The best order of 7 unequal ions in a quartic well

7 classical particles move on the x axis: 3 of kind A (charge q = 3, trap energy 0.75x⁴), 3 of kind B (charge q = 4, trap energy x⁴) and 1 of kind C (charge q = 6, trap energy 1.5x⁴). A pair at distance r adds qq′/r. Find the order in the ground state, and enclose its energy E₀.

Bounds, including the cost of other orders, are rounded outwards (lower ones down, upper ones up), and the closest rival's energy down and its slack up. Percentages come from the printed bounds.

In a fixed order each pair energy is convex in x′ − x, so it lies above its tangent at trial positions, a constant force qq′/r². The particles then decouple. With G the net force on one from the others, minimizing qx⁴/4 − Gx gives E ≥ E_trial − Σ [qx⁴/4 − Gx + ¾(G⁴/q)^(1/3)] for that whole order. Take ABBABCA at −2.2901, −1.5983, −0.8552, −0.1454, 0.5774, 1.462, 2.2756. For each later particle, a row gives the distance, the pair energy and the force on that particle.
A₁ | 0.6918, 17.346054, 25.0738 | 1.4349, 8.362952, 5.8282 | 2.1447, 4.196391, 1.9566 | 2.8675, 4.18483, 1.4594 | 3.7521, 4.797314, 1.2786 | 4.5657, 1.97122, 0.4317
B₂ | 0.7431, 21.531422, 28.9751 | 1.4529, 8.259343, 5.6847 | 2.1757, 7.353955, 3.38 | 3.0603, 7.842368, 2.5626 | 3.8739, 3.097654, 0.7996
B₃ | 0.7098, 16.906171, 23.8182 | 1.4326, 11.168505, 7.796 | 2.3172, 10.357328, 4.4698 | 3.1308, 3.832886, 1.2243
A₄ | 0.7228, 16.602103, 22.9692 | 1.6074, 11.198208, 6.9667 | 2.421, 3.717472, 1.5355
B₅ | 0.8846, 27.130907, 30.6703 | 1.6982, 7.066305, 4.1611
C₆ | 0.8136, 22.123894, 27.1926
particle | G | qx³ | slack
A₁ | −36.0283 | −36.0317 | 1.22×10⁻⁷
B₂ | −16.3282 | −16.3318 | 2.15×10⁻⁷
B₃ | −2.505 | −2.5019 | 5.61×10⁻⁷
A₄ | −0.0119 | −0.0092 | 1.78×10⁻⁵
B₅ | 0.7732 | 0.77 | 1.28×10⁻⁶
C₆ | 18.7554 | 18.7497 | 4.28×10⁻⁷
A₇ | 35.3448 | 35.3516 | 4.96×10⁻⁷
The rows' pair energies sum to 40.858761 + 48.084742 + 42.26489 + 31.517783 + 34.197212 + 22.123894, and the trap adds 54.765739. The minimum for ABBABCA is therefore in [273.81300, 273.81303].

trial for ABBABCA | lower | upper | gap/E₀
equal spacing 0.8 from −2.5, matched to the equilibrium | 246 | 277 | 11%
equilibrium rounded to 0.1 | 252 | 275 | 8.4%
equilibrium rounded to 0.01 | 273.33 | 273.82 | 0.18%
equilibrium rounded to 0.001 | 273.8050 | 273.8131 | 0.0030%

The closest rival, ABBBACA, taken at −2.2905, −1.5985, −0.8533, −0.0705, 0.652, 1.4618, 2.2746, has the unbalanced forces −0.003, 0.0004, −0.004, 0.0079, −0.0054, 0.0009, −0.0001, so it can't go below its energy less its slack, 273.8248 − 0.0011 = 273.8237. Certifying all 70 orders (up to reflection) at their equilibria, in interval arithmetic, took 0.1 s. The table has the lowest 14 and the highest two.
rank | order | spacings | E, at least
1 | ABBABCA | 0.69, 0.74, 0.71, 0.72, 0.88, 0.81 | 273.81302
2 | ABBBACA | 0.69, 0.75, 0.78, 0.72, 0.81, 0.81 | 273.8248
3 | ACAABBB | 0.81, 0.80, 0.65, 0.71, 0.75, 0.75 | 273.961
4 | ABABBCA | 0.69, 0.67, 0.70, 0.80, 0.89, 0.81 | 274.020
5 | ACABABB | 0.81, 0.81, 0.72, 0.71, 0.68, 0.75 | 274.075
6 | ABBAACB | 0.69, 0.74, 0.70, 0.65, 0.81, 0.87 | 274.088
7 | ACBAABB | 0.81, 0.88, 0.72, 0.64, 0.68, 0.75 | 274.105
8 | AABBBCA | 0.62, 0.67, 0.78, 0.80, 0.89, 0.81 | 274.185
9 | ACBABAB | 0.81, 0.88, 0.72, 0.71, 0.67, 0.68 | 274.244
10 | ACABBAB | 0.81, 0.81, 0.72, 0.78, 0.67, 0.68 | 274.251
11 | ABABACB | 0.69, 0.67, 0.70, 0.72, 0.82, 0.87 | 274.258
12 | ABAABCB | 0.69, 0.67, 0.63, 0.72, 0.89, 0.87 | 274.362
13 | ABBACBA | 0.69, 0.75, 0.72, 0.85, 0.87, 0.70 | 274.387
14 | BBAAACB | 0.75, 0.67, 0.63, 0.64, 0.81, 0.87 | 274.397
69 | AABCBAB | 0.62, 0.67, 0.91, 0.92, 0.68, 0.68 | 275.60
70 | BAACBAB | 0.68, 0.61, 0.82, 0.91, 0.68, 0.68 | 275.80
The first equilibrium's energy is at most 273.81303. So 273.81302 ≤ E₀ ≤ 273.81303, and the ground state is ABBABCA. Any inequivalent order costs at least 0.011 more, about 0.0040% of E₀.